Order of two Bloch levels at A in a hexagonal lattice with space group P3̄1m

A particle in the infinite continuum has H = −∇² + V, with

V = 0.4 C₁ − 0.3 C₂
C₁ = cos x + cos y + cos(x − y)
C₂ = cos(2x − y − z) + cos(x − 2y + z) + cos(x + y + z)

The coordinates are the phases bᵢ·r of the cell's reciprocal basis, so ∇² = ∂x² + ∂x∂y + ∂y² + 0.5∂z², with energies in units of ħ²b₁²/2m. Reciprocal vectors G = (h, j, l) have integer entries, and |G|² = h² + hj + j² + 0.5l².

At Bloch vector k = (0, 0, 1/2), sector A is even under (x, y, z) → (−x, −x + y, z) and (−x + y, y, −z). Sector B is even under (−x, −x + y, z), and odd under (−x + y, y, −z). Bound their lowest levels, E_A and E_B, and Δ = E_B − E_A.

Bounds are rounded outwards (lower ones down, upper ones up). Percentages, and bounds on Δ for this V, come from the printed numbers.

Term by term V ≥ −(0.4×3 + 0.3×3) = −2.1, and subdividing the cell proves V ≥ v = −1.51.

Sector A has symmetrized waves of kinetic energy 0.125, 1.125, 1.125, …, of which ten are needed.

function | kinetic energy t | mean square
f₁ = cos(z/2) | 0.125 | 1/2
f₂ = [cos x + cos y + cos(x − y)] cos(z/2) | 1.125 | 3/4
f₃ = [cos x + cos y + cos(x − y)] cos(3z/2) | 2.125 | 3/4
f₄ = cos(2x − y + z/2) + cos(x − 2y − z/2) + cos(x + y − z/2) | 3.125 | 3/2
f₅ = cos(2x − y − z/2) + cos(x − 2y + z/2) + cos(x + y + z/2) | 3.125 | 3/2
f₆ = [cos 2x + cos 2y + cos(2x − 2y)] cos(z/2) | 4.125 | 3/4
f₇ = cos(2x − y − 3z/2) + cos(x − 2y + 3z/2) + cos(x + y + 3z/2) | 4.125 | 3/2
f₈ = [cos 2x + cos 2y + cos(2x − 2y)] cos(3z/2) | 5.125 | 3/4
f₉ = cos(3x − 2y − z/2) + cos(3x − y − z/2) + cos(2x − 3y + z/2) + cos(2x + y + z/2) + cos(x − 3y + z/2) + cos(x + 2y + z/2) | 7.125 | 3
f₁₀ = cos(3x − 2y − 3z/2) + cos(3x − y − 3z/2) + cos(2x − 3y + 3z/2) + cos(2x + y + 3z/2) + cos(x − 3y + 3z/2) + cos(x + 2y + 3z/2) | 8.125 | 3

C₁f₁ = f₂
C₂f₁ = (1/2) f₅ + (1/2) f₇
Vf₁ = 0.4 f₂ − 0.15 f₅ − 0.15 f₇
C₁f₂ = (3/2) f₁ + f₂ + (1/2) f₄ + (1/2) f₅ + (1/2) f₆
C₂f₂ = (1/2) f₂ + (1/2) f₃ + (1/2) f₆ + (1/2) f₈ + (1/4) f₉ + (1/4) f₁₀
Vf₂ = 0.6 f₁ + 0.25 f₂ − 0.15 f₃ + 0.2 f₄ + 0.2 f₅ + 0.05 f₆ − 0.15 f₈ − 0.075 f₉ − 0.075 f₁₀

So f₁ has energy θ = 0.125, and squared couplings (after normalization) w₂ = 0.4²×(3/2) = 0.24, w₅ = 0.15²×3 = 0.0675 and w₇ = 0.15²×3 = 0.0675. Orthogonal to f₁ and f₂, H ≥ t + v ≥ 1.125 − 1.51 = −0.385. So E = −0.386 is a lower bound if the Schur complement of H − E on f₁ and f₂ is nonnegative. Each other function lowers that by at most the product of its couplings over t + v − E, which leaves 1/2 × [[a, b], [b, c]], with
a = 0.511 − 0.0675/2.001 − 0.0675/3.001 ≥ 0.4547
c = 2.6415 − 0.03375/1.001 − 0.24/2.001 − 0.00375/3.001 − 0.03375/4.001 − 0.03375/6.001 − 0.03375/7.001 ≥ 2.4677
|b| = |0.6 + 0.09/2.001| ≤ 0.645
As a > 0 and ac ≥ b², E_A ≥ −0.386. From above, f₁ + u f₂ has energy (0.125 + 1.2 u + 2.0625 u²)/(1 + 1.5 u²), and u = −0.28 gives E_A ≤ −0.044.

Sector B starts at t = 0.125, 1.125, 1.125, …, of which ten are needed.

function | t | mean square
g₁ = sin(z/2) | 0.125 | 1/2
g₂ = [cos x + cos y + cos(x − y)] sin(z/2) | 1.125 | 3/4
g₃ = [cos x + cos y + cos(x − y)] sin(3z/2) | 2.125 | 3/4
g₄ = sin(2x − y + z/2) − sin(x − 2y − z/2) − sin(x + y − z/2) | 3.125 | 3/2
g₅ = sin(2x − y − z/2) − sin(x − 2y + z/2) − sin(x + y + z/2) | 3.125 | 3/2
g₆ = [cos 2x + cos 2y + cos(2x − 2y)] sin(z/2) | 4.125 | 3/4
g₇ = sin(2x − y − 3z/2) − sin(x − 2y + 3z/2) − sin(x + y + 3z/2) | 4.125 | 3/2
g₈ = [cos 2x + cos 2y + cos(2x − 2y)] sin(3z/2) | 5.125 | 3/4
g₉ = sin(3x − 2y − z/2) + sin(3x − y − z/2) − sin(2x − 3y + z/2) − sin(2x + y + z/2) − sin(x − 3y + z/2) − sin(x + 2y + z/2) | 7.125 | 3
g₁₀ = sin(3x − 2y − 3z/2) + sin(3x − y − 3z/2) − sin(2x − 3y + 3z/2) − sin(2x + y + 3z/2) − sin(x − 3y + 3z/2) − sin(x + 2y + 3z/2) | 8.125 | 3

C₁g₁ = g₂
C₂g₁ = (1/2) g₅ − (1/2) g₇
Vg₁ = 0.4 g₂ − 0.15 g₅ + 0.15 g₇
C₁g₂ = (3/2) g₁ + g₂ + (1/2) g₄ − (1/2) g₅ + (1/2) g₆
C₂g₂ = −(1/2) g₂ + (1/2) g₃ − (1/2) g₆ + (1/2) g₈ + (1/4) g₉ − (1/4) g₁₀
Vg₂ = 0.6 g₁ + 0.55 g₂ − 0.15 g₃ + 0.2 g₄ − 0.2 g₅ + 0.35 g₆ − 0.15 g₈ − 0.075 g₉ + 0.075 g₁₀

Here θ = 0.125, and w₂ = 0.4²×(3/2) = 0.24, w₅ = 0.15²×3 = 0.0675 and w₇ = 0.15²×3 = 0.0675. Keeping g₁ and g₂, with E = −0.386 below 1.125 − 1.51:
a = 0.511 − 0.0675/2.001 − 0.0675/3.001 ≥ 0.4547
c = 3.0915 − 0.03375/1.001 − 0.24/2.001 − 0.18375/3.001 − 0.03375/4.001 − 0.03375/6.001 − 0.03375/7.001 ≥ 2.8577
|b| = |0.6 − 0.09/2.001| ≤ 0.5551
As a > 0 and ac ≥ b², E_B ≥ −0.386. From above, g₁ + u g₂ has energy (0.125 + 1.2 u + 2.5125 u²)/(1 + 1.5 u²), and u = −0.24 gives E_B ≤ −0.016.

So far −0.342 ≤ Δ ≤ 0.37, which leaves the order open. Now let P project on a sector's n functions of least kinetic energy, listed above or not. Ritz's upper bound ignores the rest. Schur's lower bound keeps the couplings to them, but lowers V to −1.51 among them. Aronszajn's lowers W = V + 1.51 ≥ 0 to WP(PWP)⁻¹PW, and also bounds the second level, which Temple's inequality needs.

sector | n | Ritz (upper) | Schur | Aronszajn | Temple | (upper − best lower)/splitting | time
A | 1 | 0.13 | −0.70 | −0.58 | no bound | 1318% | 4 ms
A | 3 | −0.044 | −0.146 | −0.133 | −0.459 | 165% | 4 ms
A | 7 | −0.084 | −0.111 | −0.110 | −0.163 | 48% | 4 ms
A | 19 | −0.10156 | −0.10247 | −0.10245 | −0.10798 | 1.7% | 5 ms
A | 44 | −0.1022999 | −0.1023079 | −0.1023078 | −0.1024105 | 0.015% | 7 ms
A | 100 | −0.10230714 | −0.10230716 | −0.10230716 | −0.10230724 | 3.7×10⁻⁵% | 14 ms
B | 1 | 0.13 | −0.70 | −0.58 | no bound | 1318% | 4 ms
B | 3 | −0.016 | −0.071 | −0.067 | −0.278 | 95% | 4 ms
B | 7 | −0.028 | −0.059 | −0.058 | −0.116 | 56% | 4 ms
B | 19 | −0.04797 | −0.04855 | −0.04854 | −0.05207 | 1.1% | 4 ms
B | 44 | −0.0484320 | −0.0484395 | −0.0484394 | −0.0485373 | 0.014% | 6 ms
B | 100 | −0.04843877 | −0.04843878 | −0.04843878 | −0.04843882 | 1.9×10⁻⁵% | 17 ms

Hence 0.05386836 ≤ Δ ≤ 0.05386839, and A is lower. Among all the levels at this k (uncertified), E_A is band 1 and E_B is band 2.

First-order perturbation theory gives Δ = 0, missing the splitting. Second order gives 0.125 − 0.24/1 − 0.0675/3 − 0.0675/4 ≈ −0.1544 for A, which is provably too low, by about 97% of |Δ|. For B it gives 0.125 − 0.24/1 − 0.0675/3 − 0.0675/4 ≈ −0.1544, which is provably too low, by about 197% of |Δ|.

By Hellmann–Feynman, ⟨C⟩ is a level's slope in that term's amplitude. Every term has mean 0 in f₁ and g₁. The means in the converged states are uncertified.

term | mean in state A | in state B
C₁ | −0.74 | −0.57
C₂ | 0.36 | 0.18

Removing any one term leaves a proved |Δ| ≤ 0.000001.